Zero-point energy of CuH₂⁻ with the exact kinetic energy

In CuH₂⁻, let ρ₁ and ρ₂ be the vectors from the central Cu to the two H atoms, in units of 1.573 Å, and θ the angle between them. Put uᵢ = 1/|ρᵢ|, zᵢ = 1 − uᵢ and d = cos θ + 1. With the commonest isotopes and the centre of mass removed, in cm⁻¹,

H = −6.76(∇₁² + ∇₂²) − (0.329∇₁ + 0.329∇₂)² + V₁ + V₂ + 6.76(u₁² + u₂²)(1000d + 70d²) + W,
Vᵢ = 89000zᵢ² − 38100zᵢ³ + 50000zᵢ⁶,
W = 20000z₁z₂.

The potential was fitted to B3LYP/def2-TZVPPD gradients near equilibrium, except for the sixth powers, which were added to keep each Vᵢ above most of its quadratic term. The rounded numbers define H. Bound the lowest of its levels E₀ ≤ E₁ ≤ … with zero angular momentum and no exchange symmetry imposed. All claims are about this model, not about experiment.

Bounds, including any figure marked "at least", are rounded outwards (lower ones down, upper ones up), and the coefficients of inequalities in the safe direction. Gaps and percentages come from the printed bounds.

Three steps lead to a solvable operator below H. The term with the sum of gradients is the central Cu atom's kinetic energy, which is nonnegative and is dropped. By Sturm's theorem Vᵢ ≥ 72500zᵢ². And completing squares, 20000z₁z₂ ≥ −10000(z₁² + z₂²).

At zero angular momentum ψ depends only on the lengths ρᵢ and on c = cos θ, and on ρ₁ρ₂ψ each −∇ᵢ² acts as −∂²/∂ρᵢ² + uᵢ²L², with L² = −∂_c(1 − c²)∂_c. What is left therefore separates, since both bonds see the same angular operator L² + 1000d + 70d². Its lowest levels λ are at least 44.28 and 133.13, as found in Legendre polynomials with the potential among high degrees replaced by its minimum.

Each bond is then a Kratzer problem k(−∂²/∂ρ² + λu²) + Dz², with levels D(1 − g/n²) for g = D/k and n = v + ½ + √(g + λ + ¼), v = 0, 1, …. For Cu–H, k = 6.76 and D = 72500 − 10000 = 62500, so g ≈ 9245.56 and the lowest has n − √g ≈ 0.731278 and an energy of at least 939.92. Adding the two bonds' energies at the same λ, for quanta (v₁, v₂, angular), gives E₀ ≥ 1879.84 from (0, 0, 0), E₁ ≥ 3040.22 from (0, 0, 1), E₂ ≥ 3131.22 from (0, 1, 0) and E₃ ≥ 3131.22 from (1, 0, 0) (100 ms).

That bound on E₀ is 268 under the best upper bound below, or 12% of E₀. In the best trial state below (uncertified), the central atom's kinetic energy accounts for 20 of it, the lowered stretching curves for 140 and the cross terms for 88; the other 20 is gained by relaxing the state.

Now take ρ₁^114.7 exp(−114ρ₁) ρ₂^114.7 exp(−114ρ₂) (1 − cos θ)^44 times a polynomial in ρ₁, ρ₂ and cos θ. All integrals are rational multiples of its norm (3.0 s). The Ritz energy ε is an upper bound, and with E₁ ≥ 3040.22 and the variance σ², Temple's lower bound is ε − σ²/(3040.22 − ε), provided that the denominator is positive.

degree | functions | ε | σ² | Temple's bound | gap/E₀
0 | 1 | 2152 | 11670 | 2138 | 0.65%
2 | 10 | 2148.4 | 1477 | 2146.6 | 0.084%
4 | 35 | 2148.035 | 22.85 | 2148.008 | 0.0013%
6 | 84 | 2148.03127 | 0.2643 | 2148.03096 | 1.4×10⁻⁵%
8 | 165 | 2148.03125 | 0.004082 | 2148.03123 | 9.3×10⁻⁷%

So 2148.03123 ≤ E₀ ≤ 2148.03125 for CuH₂⁻. The harmonic frequencies of this H are 1636.1, 1484.8, 614.2 and 614.2, and half their sum, 2174.65, is too high by at least 26. The best state has ⟨zᵢ⟩ = 0.0134 and ⟨d⟩ = 0.023, uncertified.

Gaps and ratios use the printed bounds unless stated. Intermediate decimals and uncertified values are each rounded from full precision, but the half sum and the gain from relaxing use the printed ones. The final lower bound is the row of degree 8.